The lowest [3,1]S level of four electrons on a many-valley donor of charge 5, from its neighbours in Z

In an isotropic effective-mass model, four electrons with spin and valley labels are bound to a fixed charge Z = 5. In the continuum and in effective hartree, H = Σᵢ(pᵢ²/2 − 5/rᵢ) + Σᵢ<ⱼ 1/rᵢⱼ. The sector [3,1]S has an orbital function of Young symmetry [3,1] (three electrons can share an orbital, but not four), L = 0 and even parity, with multiplets at E₁ ≤ E₂ ≤ …. Separate calculations give lower bounds on E₁ for two other values of the attracting charge Z, and for each a trial state with kinetic energy at most T, ⟨Σ1/rᵢ⟩ at least A and repulsion at most B:
Z | E₁ ≥ | T | A | B
4 | −17.5173 | 17.5165 | 10.4968 | 6.9546
6 | −45.0319 | 45.0316 | 17.0127 | 12.0132
What do these prove about E₁ at Z = 5, with no new integrals?

Bounds are rounded outwards (lower ones down, upper ones up), with square roots rounded up and E₁/Z² down. Gaps come from the printed bounds.

E₁ is a minimum over states, so each row gives an upper bound T − 5A + B. Shrinking all lengths by s makes that s²T − s(5A − B), whose least value is −(5A − B)²/(4T).
From Z = 4: 5A − B = 45.5294, so E₁ ≤ −28.0129 as it stands, and E₁ ≤ −29.5853 at s ≈ 1.2996.
From Z = 6: 5A − B = 73.0503, so E₁ ≤ −28.0187 as it stands, and E₁ ≤ −29.6255 at s ≈ 0.8111.

Without repulsion the sector begins with 1s³2s at −40.625, so E₁ ≥ −(13/8)Z² ≥ −40.625. Gaps below are measured from −29.6255, relative to the 10.9995 between these two.

1. In lengths 1/Z, H/Z² has a unit attracting charge and a positive repulsion of strength 1/Z. So E₁/Z² can only rise as Z falls, and E₁ ≥ (5/6)² × (−45.0319) ≥ −31.2722, a gap of 15%.
2. A minimum of linear functions of Z is concave, and lies above its chords. As 5 = (1/2)·4 + (1/2)·6, E₁ ≥ (1/2)(−17.5173) + (1/2)(−45.0319) ≥ −31.2746, a gap of 15%. Even −(13/8)Z² alone would lose (13/8) × 1 × 1 = 1.63 to this chord, against the 1.65 lost here.
3. Likewise E₁/Z² is concave in 1/Z. As 1/5 = (2/5)/4 + (3/5)/6, E₁ ≥ 25[(2/5)(−1.0948313) + (3/5)(−1.2508862)] ≥ −29.7117, a gap of 0.78%.
4. By the dilation above, √(−E₁) is a maximum of the linear functions (ZA − B)/(2√T), so it's convex in Z. Then √(−E₁) ≤ (1/2) × 4.185368 + (1/2) × 6.710582, and E₁ ≥ −29.6805, a gap of 0.50%.
5. Its slope never exceeds the limit √(13/8), so Z = 4 alone gives √(−E₁) ≤ 4.185368 + 1 × 1.274755, and E₁ ≥ −29.8130, a gap of 1.7%.

Thus −29.6805 ≤ E₁ ≤ −29.6255, by step 4. Uncertified, an interpolation of separate variational energies at Z = 4, 6, 10 and 18 gives E₁ ≈ −29.6457, and step 4 with those energies as inputs gives −29.6797. So of the gap of 0.0550, about 0.0202 is in the borrowed trial state, 0.0340 in the chord and 0.0008 in the given lower bounds.